Landau levels with both Rashba and Dresselhaus coupling

An electron in the continuum plane has H = ½π² + 0.6(σ_xπ_y − σ_yπ_x) + ½(σ_xπ_x − σ_yπ_y) + 0.25σ_z, with π = p + 0.25(−y, x) for a field B = 0.5, Pauli matrices σ and ħ = m = e = 1. With n the Landau index, the parity (−1)ⁿσ_z is conserved. Enclose E, the lowest Landau level of parity −1.

Bounds, including intermediate ones, are rounded outwards (lower ones down, upper ones up). Relative gaps and percentages come from the printed numbers.

The state (n, σ_z) has energy ½(n + ½) + 0.25σ_z. The Rashba term joins (n, ↑) to (n + 1, ↓), with the squared element 2·0.5·0.6²(n + 1) = 0.36(n + 1). The Dresselhaus term joins (n, ↓) to (n + 1, ↑), with 0.25(n + 1). The sector is a chain with energies aᵢ and bonds bᵢ from i to i + 1:
i | n, spin | aᵢ | bᵢ²
0 | 0, ↓ | 0 | 0.25
1 | 1, ↑ | 1 | 0.72
2 | 2, ↓ | 1 | 0.75
3 | 3, ↑ | 2 | 1.44
4 | 4, ↓ | 2 | 1.25
5 | 5, ↑ | 3 | 2.16
6 | 6, ↓ | 3 | 1.75
7 | 7, ↑ | 4 | 2.88
8 | 8, ↓ | 4 | 2.25
9 | 9, ↑ | 5 | 3.6
10 | 10, ↓ | 5 | 2.75
11 | 11, ↑ | 6 | 4.32

Completing the square on the lowering operator leaves 0.25 + 0.25 − 0.72 = −0.22 for ↑ and 0.25 − 0.25 − 0.5 = −0.5 for ↓, so H ≥ −0.5.

Cutting the chain gives upper bounds. For lower bounds, Cauchy–Schwarz trades each bond b of the tail for shifts −w and −b²/w of its two sites. If the tail then stays above ε, there are at most as many levels below ε as negative pivots dᵢ = aᵢ − ε − bᵢ²/dᵢ₊₁.

Keep 5 sites, with w alternating between 0.5 and 0.75 from b₄ on. Site 5 becomes 3 − 0.75 − 1.25/0.5 ≥ −0.2500, and site 6 becomes 3 − 0.5 − 2.16/0.75 ≥ −0.3800. Every two sites these rise by 0 and 0.040. At ε = −0.3969:
  d₄ = 2.3969 − 0.5 ≈ 1.8969
  d₃ = 2.3969 − 1.44/1.8969 ≈ 1.63777
  d₂ = 1.3969 − 0.75/1.63777 ≈ 0.93896
  d₁ = 1.3969 − 0.72/0.93896 ≈ 0.63009
  d₀ = 0.3969 − 0.25/0.63009 ≈ 0.00013
With no negative pivots, E ≥ −0.3969. The plain cut at ε = −0.3880 has
  d₄ = 2.388
  d₃ = 2.388 − 1.44/2.388 ≈ 1.78498
  d₂ = 1.388 − 0.75/1.78498 ≈ 0.96783
  d₁ = 1.388 − 0.72/0.96783 ≈ 0.64407
  d₀ = 0.388 − 0.25/0.64407 ≈ −0.00016
With one negative pivot, E ≤ −0.3880.

Keep 10 sites, with w alternating between 0.74 and 0.5 from b₉ on. Site 10 becomes 5 − 0.5 − 3.6/0.74 ≥ −0.3648649, and site 11 becomes 6 − 0.74 − 2.75/0.5 ≥ −0.2400000. Every two sites these rise by 0.027 and 0. At ε = −0.3961390:
  d₉ = 5.396139 − 0.74 ≈ 4.65614
  d₈ = 4.396139 − 2.25/4.65614 ≈ 3.912906
  d₇ = 4.396139 − 2.88/3.912906 ≈ 3.66011314
  d₆ = 3.396139 − 1.75/3.66011314 ≈ 2.918011704
  d₅ = 3.396139 − 2.16/2.918011704 ≈ 2.655908933
  d₄ = 2.396139 − 1.25/2.655908933 ≈ 1.925490333
  d₃ = 2.396139 − 1.44/1.925490333 ≈ 1.648277546
  d₂ = 1.396139 − 0.75/1.648277546 ≈ 0.941118544
  d₁ = 1.396139 − 0.72/0.941118544 ≈ 0.63109191
  d₀ = 0.396139 − 0.25/0.63109191 ≈ 0.00000019
With no negative pivots, E ≥ −0.3961390. The plain cut at ε = −0.3961372 has
  d₉ = 5.3961372
  d₈ = 4.3961372 − 2.25/5.3961372 ≈ 3.9791723
  d₇ = 4.3961372 − 2.88/3.9791723 ≈ 3.6723686
  d₆ = 3.3961372 − 1.75/3.6723686 ≈ 2.9196055
  d₅ = 3.3961372 − 2.16/2.9196055 ≈ 2.6563112
  d₄ = 2.3961372 − 1.25/2.6563112 ≈ 1.9255598
  d₃ = 2.3961372 − 1.44/1.9255598 ≈ 1.6483027
  d₂ = 1.3961372 − 0.75/1.6483027 ≈ 0.9411237
  d₁ = 1.3961372 − 0.72/0.9411237 ≈ 0.6310943
  d₀ = 0.3961372 − 0.25/0.6310943 ≈ −0.00000011
With one negative pivot, E ≤ −0.3961372.

In exact arithmetic, with gaps relative to the cyclotron energy 0.5:
sites | first w | lower | upper | relative gap | seconds
1 | 0.5 | −0.51 | 0.01 | 1.0 | 0.03
2 | 0.8 | −0.41 | −0.20 | 0.42 | 0.04
3 | 0.5 | −0.408 | −0.321 | 0.17 | 0.04
4 | 0.76 | −0.397 | −0.366 | 0.062 | 0.04
5 | 0.5 | −0.3969 | −0.3880 | 0.018 | 0.04
6 | 0.75 | −0.3962 | −0.3939 | 0.0046 | 0.03
8 | 0.74 | −0.396140 | −0.396058 | 1.6e-4 | 0.04
10 | 0.74 | −0.3961390 | −0.3961372 | 3.6e-6 | 0.04
12 | 0.74 | −0.396138902 | −0.396138878 | 4.8e-8 | 0.04

The eigenstate's weights on sites 0 to 9 are about 0.42624, 0.26755, 0.21750, 0.06004, 0.02332, 0.00413, 0.00105, 1.4e-4, 2.6e-5 and 2.7e-6 (uncertified). They give ⟨σ_z⟩ ≈ −0.336. Second-order perturbation theory from site 0 gives 0 − 0.25/1 ≈ −0.250, which is above the best upper bound by 29% of 0.5.

The first three levels of each parity:
parity | level | lower | upper
+1 | 1 | −0.36977 | −0.36976
+1 | 2 | 0.17093 | 0.17094
+1 | 3 | 0.73046 | 0.73047
−1 | 1 | −0.39614 | −0.39613
−1 | 2 | 0.04442 | 0.04443
−1 | 3 | 0.55224 | 0.55225
The ground level has parity −1, and the first gap lies between 0.02636 and 0.02638, against 0.5 without spin–orbit coupling.